Temple's bound for LiHeH₄⁸⁺ as a piece of the simple cubic lattice

Nuclei 1–6, of charges 3, 1, 1, 1, 1, 2, are fixed at (0,0,0), (0,0,1), (1,0,1), (1,1,0), (1,1,1) and (2,1,1), in units of 0.6. An electron in ℝ³, at distances r₁, …, r₆ from them, has H = −½Δ − 3/r₁ − 1/r₂ − 1/r₃ − 1/r₄ − 1/r₅ − 2/r₆ in atomic units. We enclose its ground energy E from a trial function's mean ⟨H⟩ and variance σ².

Bounds are rounded outwards (lower ones down, upper ones up), and gaps come from the printed numbers. Each basis's ⟨H⟩ and Eckart's numerator are rounded up, and ρ and Eckart's denominator down.

The point group is C₁, and no two sites are equivalent. The distances, which the sums use unrounded, are
site | to 1 | to 2 | to 3 | to 4 | to 5 | to 6 | others' charge/distance, summed | ⟨H⟩ in its 1s orbital
1 | 0 | 0.6 | 0.849 | 0.849 | 1.04 | 1.47 | 6.35 | −10.7
2 | 0.6 | 0 | 0.6 | 1.04 | 0.849 | 1.34 | 10.3 | −6.70
3 | 0.849 | 0.6 | 0 | 0.849 | 0.6 | 0.849 | 10.4 | −6.90
4 | 0.849 | 1.04 | 0.849 | 0 | 0.6 | 0.849 | 9.70 | −6.76
5 | 1.04 | 0.849 | 0.6 | 0.6 | 0 | 0.6 | 10.7 | −6.88
6 | 1.47 | 1.34 | 0.849 | 0.849 | 0.6 | 0 | 6.81 | −8.23

If ρ is at most the next level, then ⟨(H−E)(H−ρ)⟩ ≥ 0, so E ≥ ⟨H⟩ − σ²/(ρ − ⟨H⟩) once ⟨H⟩ < ρ. Birman–Schwinger with N Sturmian shells on each of the 6 sites and a bounded tail certifies these floors under the first three levels:
N | lowest | second | third | time
2 | −13.3 | −10.8 | −8.66 | 20 ms
4 | −11.7 | −9.31 | −6.99 | 50 ms
6 | −11.6 | −9.13 | −6.90 | 0.2 s
8 | −11.48 | −9.081 | −6.883 | 1.6 s
So take ρ = −9.09.

As a first trial function u, add up
2e^(−r₁²) + 10e^(−8r₁²);
3e^(−8r₂²);
e^(−r₃²) + 3e^(−8r₃²);
2e^(−8r₄²);
e^(−r₅²) + 2e^(−8r₅²);
2e^(−8r₆²).
With T = −½Δ and V = T − H, normalized u has ⟨T⟩ = 3.31, ⟨V⟩ = 14.19, ‖Tu‖² = 42.0, 2⟨Tu,Vu⟩ = 150.3 and ⟨V²⟩ = 248.8. So ⟨H⟩ is in [−10.88, −10.87] and σ² = ‖Hu‖² − ⟨H⟩² ≈ 42.0 − 150.3 + 248.8 − 118.3, from unrounded integrals, is at most 22.3, which gives E ≥ −10.88 − 22.3/1.78 ≥ −23.5.

Now give each site Gaussians with exponents 0.2×2.5ʲ, j = 0–31 for s, 1–10 for p, 1–6 for d and 2–4 for f; the interval integrals take 15 s. Temple uses the Ritz vector, and Lehmann's bound is Temple's maximized over the basis, which grows in j or in angular momentum, whichever gives the smaller σ². The split is the percentage of σ² within 0.04 of a site, from 0.04 to 0.4, and beyond 0.4 (uncertified).
basis | size | ⟨H⟩ | σ² ≤ | split | Temple | Lehmann | its gap/(−E)
s, j≤3 | 24 | −11.02 | 16.6 | 35/53/12 | −19.7 | −16.4 | 47%
s, j≤6 | 42 | −11.31 | 12.9 | 77/18/5 | −17.2 | −14.2 | 25%
s, j≤10 | 66 | −11.33 | 3.78 | 60/22/18 | −13.1 | −12.6 | 11%
s, j≤15 | 96 | −11.330 | 1.76 | 15/46/39 | −12.12 | −12.03 | 6.1%
sp, j≤15 | 276 | −11.4378 | 0.306 | 77/13/10 | −11.569 | −11.529 | 0.80%
sp, j≤20 | 306 | −11.4378 | 0.0966 | 26/41/33 | −11.479 | −11.474 | 0.32%
spd, j≤20 | 486 | −11.4400 | 0.0266 | 89/6/5 | −11.452 | −11.451 | 0.096%
spd, j≤25 | 516 | −11.44000 | 0.00564 | 46/29/25 | −11.4424 | −11.4421 | 0.018%
spdf, j≤25 | 642 | −11.44005 | 0.00272 | 89/7/4 | −11.4413 | −11.4412 | 0.010%
spdf, j≤31 | 678 | −11.440053 | 0.000489 | 36/39/25 | −11.44027 | −11.44025 | 0.0017%
In the last row Temple's bound is 0.000489/2.35 ≈ 0.00021 under ⟨H⟩, and beats the Sturmian floor −11.48.

Raising the top exponent from 1.8×10⁹ to 4.3×10¹¹ divides σ² by 5.6 and lifts Temple's bound by 0.0010, while the unrounded ⟨H⟩ moves by less than 10⁻⁹. A missing cusp costs variance in proportion to (charge × ψ)² at the site. The best ψ has |ψ| = 2.4 at {1}, |ψ| = 0.85 at {2}, |ψ| = 0.75 at {3}, |ψ| = 0.60 at {4}, |ψ| = 0.66 at {5} and |ψ| = 0.42 at {6}, which, counting every site, predicts shares of 95%, 1%, 1%, 1%, 1% and 1%; within 0.04 of the sites, the row spd, j≤20 has 95%, 1%, 1%, 1%, 1% and 1%. In the row s, j≤6, Lehmann's vector cuts Temple's error, measured from −11.440053, 2.1-fold although only 69% of it is the wanted state; 28% is the last row's second Ritz state, at −9.04.

Leaving out some of the 678 functions moves the two unrounded bounds as follows:
left out | ⟨H⟩ rises by | Lehmann falls by
j>10 | 4.4×10⁻⁵ | 0.39
exponents up to 0.5 | 2.2×10⁻⁶ | 1.3×10⁻⁵
p | 0.0015 | 0.040
d | 0.0011 | 0.014
f | 4.4×10⁻⁵ | 0.00087
those on {1} | 0.18 | 0.12
those on {2} | 0.0033 | 0.13
those on {3} | 0.0023 | 0.053
those on {4} | 0.0017 | 0.038
those on {5} | 0.0017 | 0.016
those on {6} | 0.0027 | 0.0045

With ρ = −10.8 from N = 2, Temple's last gap would be 0.00076 in place of 0.00021. Lehmann's method with two levels under ρ = −6.89 gives E ≥ −11.44016. Its floor for the second level, with the second Ritz value, puts that level in [−9.04159, −9.04142], which is [2.39846, 2.39874] above E. By Eckart's inequality, at most (⟨H⟩ − E)/(ρ − E) ≤ 0.00011/2.35 ≤ 4.7×10⁻⁵ of the last Ritz vector's squared norm lies outside the true state. Altogether −11.44016 ≤ E ≤ −11.440053.